Eight strictly correlated electrons in a three-dimensional harmonic dot

In continuous three-dimensional space, eight electrons have the angle-averaged density ρ of oscillator orbitals of unit length, with four internal states. By radial nodes and angular momentum, the occupations are 4 in (0, 0) and 4 in (0, 1). Pairs at distance d repel with w = 1/d. V is the least mean repulsion of any plan, a joint distribution of the 8 positions with density ρ.

Bounds on V and on integrals are rounded outwards (lower ones down, upper ones up), and percentages come from the printed numbers unless stated otherwise. The tangent's constant term is rounded down.

For a closed-form bound, project each position stereographically to a unit vector X in four dimensions, with r = 1.2 on the equator. Then 1/d = cc′/|X − X′| for c² = 2.4/(1.44 + r²). By its tangent in |X − X′|² near 1.5², 1/|X − X′| is at least 0.7037 + 0.2963 X·X′. The pair sums are squares of Σc and ΣcX less self-terms, and a mean square is at least the squared mean. With ∫ρc ≥ 7.104, ∫ρc² ≤ 6.551 and |∫ρcX| ≥ 0.39, this gives V ≥ ½[0.7037(7.104² − 6.551) + 0.2963(0.39² − 6.551)] ≥ 14.5.

Upper bounds. The mean number N(r) within r is 1, 2, … at r = 0.722, 0.942, 1.12, 1.29, 1.46, 1.66, 1.93. Cut ρ into 1600 thin shells of equal weight, deal them into 200 equally likely configurations, optimize each one's angles and rotate it at random. Placing electrons at N(r) = t, 1 + t, 2 + t, … for 0 < t < 1 gives V ≤ 15.0535, the zigzag t, 2 − t, 2 + t, 4 − t, 4 + t, … gives 15.0026, and annealing the deal gives 14.9877 (4 s).

Lower bounds. Suppose w ≥ g = u(r) + u(r′) + Σ_{l≤L} K_l(r, r′) P_l(cos θ) at all radii and mutual angles θ, where each kernel K_l is positive semidefinite. Summed over all pairs and self-pairs, its term is a sum of squared multipole moments, which average at least those of ρ (zero for l > 0). So V ≥ 7∫ρu + ½∬ρρK₀ − ½Σ∫ρK_l(r, r). A semidefinite program finds g in 18 radial splines, and interval arithmetic checks it everywhere, lowering it slightly where needed. Gaps to the best plan are relative to its repulsion:
L | unknowns | V ≥ | gap | time | g at r = r′ = 1.3
0 | 171 | 11.4222 | 24% | 5 s | 0.385
1 | 342 | 14.5101 | 3.2% | 6 s | 0.540 + 0.220 cos θ
2 | 513 | 14.9283 | 0.40% | 8 s | 0.586 + 0.287 cos θ + 0.086 P₂
3 | 684 | 14.9685 | 0.13% | 10 s | 0.608 + 0.325 cos θ + 0.130 P₂ + 0.029 P₃
4 | 855 | no gain | 0.13% | 12 s | 0.608 + 0.325 cos θ + 0.130 P₂ + 0.029 P₃
Terms of g under 0.0005 in size are left out.

So 14.9685 ≤ V ≤ 14.9877. What follows is uncertified. In the best plan, multipole fluctuations account for 5% of the unrounded gap (l = 0), 17% (l = 1), 14% (l = 2) and 11% (l = 3). The rest is any other l, w − g on the plan's pairs, and discretization.

The bound's derivative approximates the Kantorovich potential v = δV/δρ; a trap −v would balance the repulsion. The last three columns are averages over the best plan, for an electron at r and for the count within r:
r | N(r) | ρ | v − v(2.4) | r² × outward force | distance to nearest neighbour | count's variance
0.41 | 0.20 | 0.68 | 2.76 | 0.15 | 1.4 | 0.16
0.6 | 0.60 | 0.62 | 2.55 | 0.48 | 1.3 | 0.24
0.81 | 1.36 | 0.54 | 2.24 | 1.02 | 1.3 | 0.29
0.96 | 2.10 | 0.46 | 1.99 | 1.50 | 1.3 | 0.69
1.1 | 2.89 | 0.39 | 1.76 | 1.98 | 1.4 | 1.31
1.2 | 3.48 | 0.33 | 1.59 | 2.40 | 1.5 | 0.94
1.3 | 4.09 | 0.28 | 1.43 | 2.79 | 1.4 | 0.69
1.5 | 5.23 | 0.19 | 1.11 | 3.49 | 1.4 | 0.78
1.6 | 5.74 | 0.15 | 0.960 | 3.81 | 1.4 | 0.67
1.8 | 6.59 | 0.089 | 0.679 | 4.36 | 1.5 | 0.58
2.1 | 7.41 | 0.034 | 0.310 | 5.02 | 1.8 | 0.24
2.4 | 7.80 | 0.011 | 0 | 5.50 | 2.0 | 0.16

How closely the rounded series for g follow w at r = r′ = 1.3:
θ | w | L = 1 | L = 2 | L = 4
15° | 2.947 | 0.753 | 0.941 | 1.062
30° | 1.486 | 0.731 | 0.888 | 0.980
45° | 1.005 | 0.696 | 0.810 | 0.865
60° | 0.769 | 0.650 | 0.719 | 0.742
75° | 0.632 | 0.597 | 0.626 | 0.630
90° | 0.544 | 0.540 | 0.543 | 0.543
105° | 0.485 | 0.483 | 0.477 | 0.482
120° | 0.444 | 0.430 | 0.432 | 0.442
150° | 0.398 | 0.349 | 0.391 | 0.398
180° | 0.385 | 0.320 | 0.385 | 0.384

Each program's dual is a relaxed pair distribution. In any plan 8 + 2⟨Σ_{i<j} P_l(cos θ)⟩ is a mean square, but these distributions need to keep it nonnegative only for l ≤ L:
l | L = 1 | L = 2 | L = 4 | plan
1 | 0.2 | 0.2 | 0.3 | 0.2
2 | −15 | 0.7 | 1.0 | 1.0
3 | 18 | −8 | 0.6 | 0.5
4 | 21 | 31 | 19 | 18
5 | −1.3 | 0.1 | 9 | 2.7
6 | 1.5 | 13 | 11 | 14

Some of the plan's configurations, as radii and angles from the outermost, with their repulsion before rounding:
1.8 at 0°, 1.8 at 77°, 1.3 at 124°, 1.3 at 75°, 1.3 at 75°, 1.3 at 123°, 1.2 at 141°, 0.33 at 38°: repulsion 15.4
2.7 at 0°, 1.7 at 128°, 1.5 at 115°, 1.5 at 112°, 1.1 at 67°, 1.1 at 63°, 0.91 at 50°, 0.47 at 177°: repulsion 14.7
2.3 at 0°, 1.7 at 123°, 1.7 at 121°, 1.4 at 106°, 1.1 at 74°, 0.92 at 58°, 0.88 at 55°, 0.56 at 177°: repulsion 14.9
2.2 at 0°, 2.0 at 129°, 1.6 at 111°, 1.5 at 105°, 1.1 at 75°, 1.0 at 68°, 0.74 at 49°, 0.64 at 177°: repulsion 14.9
2.1 at 0°, 1.9 at 122°, 1.8 at 119°, 1.4 at 98°, 1.2 at 81°, 0.84 at 60°, 0.79 at 57°, 0.70 at 178°: repulsion 14.9